A particle in a convex pentagon

The vertices are A(0, 0), B(3, 0), C(7, 2), D(4, 4) and E(0, 4). Bound the lowest eigenvalue λ of the continuum −∇² with hard walls.

Bounds are rounded outwards (lower ones down, upper ones up), and mean energies are rounded up. Gaps and errors come from the printed bounds.

Each side has a linear function d that vanishes on it, and a point's distance from it is d/|∇d|.

side | function | length | value at (2, 2) | length/distance
AB | d₁ = y | 3 | 2 | 3/2
BC | d₂ = 2y + 3 − x | 2√5 | 5 | 2
CD | d₃ = 20 − 2x − 3y | √13 | 10 | 13/10
DE | d₄ = 4 − y | 4 | 2 | 2
EA | d₅ = x | 4 | 2 | 2

The area is S = 21, the perimeter P = 19.0777, and the last column adds up to Q = 8.8000. As d₁ + d₄ = 4, the inradius is R ≤ 4/(1 + 1) ≤ 2.000. With j = 2.4048255… the first zero of J₀, the classical inequalities for convex regions give:

name | inequality | bound
Hersch | λ ≥ (π/2R)² | 0.6168
Makai | λ ≥ (πP/4S)² | 0.5090
Faber–Krahn | λ ≥ πj²/S | 0.8651
Pólya–Szegő | λ ≤ j²Q/2S | 1.212
Pólya | λ ≤ (πP/2S)² | 2.037

Next, |∇ψ|² = (∂yψ)² + (∂xψ)². The longest chords in these directions are 4×(0, 1) (between E and A) and 7×(1, 0) (between C and (0, 2)). On a chord t×v, the squared derivative along v costs at least π²/t², so λ ≥ π²(1/16 + 1/49) ≥ 0.8182.

Barta's bound is the infimum of −∇²φ/φ for a positive φ. With φ = d₁^0.2 d₂^0.8 d₃^0.4 d₄^0.6 d₅ that ratio is

0.16/d₁² + 0.8/d₂² + 3.12/d₃² + 0.24/d₄² − 0.64/(d₁d₂) + 0.48/(d₁d₃) + 0.24/(d₁d₄) + 2.56/(d₂d₃) + 1.92/(d₂d₄) + 1.6/(d₂d₅) − 1.44/(d₃d₄) + 1.6/(d₃d₅).

Exact Bernstein coefficients on 16 triangles show it to be at least 0.592. At (2.1, 2.1), where d = (2.1, 5.1, 9.5, 1.9, 2.1), it is 0.5933. This bound is below Faber–Krahn's.

Crouzeix–Raviart elements prove λ₂ ≥ 2.03, so Temple's bound is mean − variance/(2.03 − mean). The trial states are d₁d₂d₃d₄d₅ times a polynomial. The mean energy and variance below belong to the polynomial that is best for Temple, and Rayleigh's upper bound has its own.

degree | terms | mean | variance | Temple | Rayleigh | gap/Rayleigh | time
0 | 1 | 1.0751 | 0.511 | 0.539 | 1.0751 | 50% | 7 ms
1 | 3 | 1.088 | 0.5034 | 0.553 | 1.073 | 48% | 7 ms
2 | 6 | 1.063 | 0.365 | 0.685 | 1.034 | 34% | 8 ms
4 | 15 | 1.272 | 0.3351 | 0.829 | 1.023 | 19% | 10 ms
6 | 28 | 1.332 | 0.3187 | 0.875 | 1.019 | 14% | 20 ms
8 | 45 | 1.324 | 0.301 | 0.897 | 1.0170 | 12% | 40 ms

Lehmann–Goerisch with 526 quintic finite-element functions gives 1.015909 ≤ λ ≤ 1.015911. Measured from the latter, Temple's error at degree 8 is about 110 times Rayleigh's. At B, with 153.4°, ψ grows as r^1.17, but these polynomials as r².